The transverse-field Ising model on a 12-site fragment of the triangular lattice, at Γ = 3

With Pauli matrices on 12 sites, H = C − Γ Σ Xᵢ and C = Σ J ZᵢZⱼ over 19 bonds:
J = 1 on the path 3–4–…–7, 1–3, 1–4, 2–6, 2–7, 4–8, 5–8, 5–9, 6–9, 8–9, 8–10, 8–11, 9–11, 9–12, 10–11, 11–12
Bound the lowest energy E₀.

Bounds are rounded outwards (lower ones down, upper ones up), and the values g(b) are rounded down before they are summed. Errors come from the printed bounds.

C is least, −7, in 288 configurations, such as {2,4,9,10} down, which frustrates 1–3, 5–6, 5–8, 6–7, 8–11, 11–12. So −7 − 12×3 = −43 ≤ E₀ ≤ −36, the energy with every X = 1. Give each site half of its bonds' energy, of size at most ½Σ|J|. Xᵢ anticommutes with that, so E₀ ≥ −6×√(3² + 1²) − 4×√(3² + 2²) − 2×√(3² + 2.5²) ≥ −41.207. That ignores frustration. Sharing out only 0.65C, and bounding the rest by C's minimum, E₀ ≥ −0.35×7 − 6×√(3² + 0.65²) − 4×√(3² + 1.3²) − 2×√(3² + 1.625²) ≥ −40.770.

No off-diagonal element is positive, so E₀ ≥ min Hψ/ψ over configurations, for any ψ > 0 (Barta). Take ψ = r^(C/2) with r = 0.868. If flipping site i raises C by 2bᵢ, then Hψ/ψ = Σ g(bᵢ) with g(b) = −b/2 − 3×0.868ᵇ, which is at least −3.979 at b = 5, −3.703 at 4, −3.462 at 3, −3.261 at 2, −3.104 at 1, −3 at 0, −2.957 at −1, −2.982 at −2, −3.088 at −3, −3.285 at −4, −3.589 at −5. The worst configuration at each value of C:
C | configurations | down spins of the worst | Hψ/ψ
−7 | 288 | {2,4,9,10} | g(5) + g(4) + 2g(2) + g(1) + 7g(0) ≥ −38.308
−5 | 450 | {4,6,11} | 3g(4) + 7g(0) + 2g(−1) ≥ −38.023
−3 | 768 | {4,9,10} | g(5) + g(4) + g(2) + g(1) + 5g(0) + 3g(−2) ≥ −37.993
−1 | 660 | {4,6,10} | 2g(4) + g(2) + 5g(0) + g(−1) + 2g(−2) + g(−3) ≥ −37.676
1 | 704 | {2,9,10} | g(5) + 2g(2) + 4g(0) + g(−1) + 3g(−2) + g(−4) ≥ −37.689
3 | 542 | {4,6} | 2g(4) + 5g(0) + 2g(−2) + 2g(−3) + g(−4) ≥ −37.831
5 | 256 | {1,8} | g(5) + g(2) + 3g(0) + 5g(−2) + g(−3) + g(−4) ≥ −37.523
7 | 280 | {2,4} | g(4) + g(2) + 3g(0) + 4g(−2) + g(−3) + g(−4) + g(−5) ≥ −37.854
9 | 32 | {8} | g(5) + g(0) + 8g(−2) + g(−3) + g(−4) ≥ −37.208
11 | 94 | {1,2} | 2g(2) + 2g(0) + 4g(−2) + 2g(−4) + 2g(−5) ≥ −38.198
15 | 20 | {1} | g(2) + g(0) + 5g(−2) + 3g(−4) + 2g(−5) ≥ −38.204
19 | 2 | {} | 6g(−2) + 4g(−4) + 2g(−5) ≥ −38.21
So Barta's bound is E₀ ≥ −38.308.

The eigenvector certifies −37.32325 ≤ E₀ ≤ −37.32324. It has mean X ≈ 0.97, and weight ≈ 0.18 on the 288 minima of C. Optimized Barta and Rayleigh bounds, with sizes counted after symmetry, and errors from that upper end relative to the 1.32324 that it gains below −36:
  log ψ ∝ C (1 parameter): −38.295 (73%) and −37.313 (0.77%)
  a weight per bond (9 parameters): −38.106 (59%) and −37.3141 (0.69%)
  + ZᵢZⱼ at distance 2 (19 parameters, 0.1 s): −37.459 (10%) and −37.32292 (0.024%)
  + all ZᵢZⱼ (26 parameters, 0.1 s): −37.408 (6.4%) and −37.32312 (<0.01%)
  + any function of each bᵢ (35 parameters, 0.3 s): −37.342 (1.4%) and −37.32323 (<0.01%)
Minimizing ⟨H⟩ subject only to ⟨O†O⟩ ≥ 0 needs no enumeration. It gives −37.357 (2.6%; 84 moments) with O spanned by 1 and single Paulis, −37.357 (2.6%; 202 moments) with bond ZZ too and −37.32350 (0.020%; 1303 moments, 1 s) with all bond strings.

The two simple lower bounds at other fields, each retuned, with wC shared out among the sites and the rest bounded by C's minimum:
Γ | w | anticommutation ≥ | r | Barta ≥ | E₀ ≤
0.25 | 0.05 | −9.82 | 0.55 | −9.08 | −8.57
1 | 0.2 | −18.27 | 0.73 | −16.29 | −15.04
10 | 1 | −121.71 | 0.9534 | −120.86 | −120.44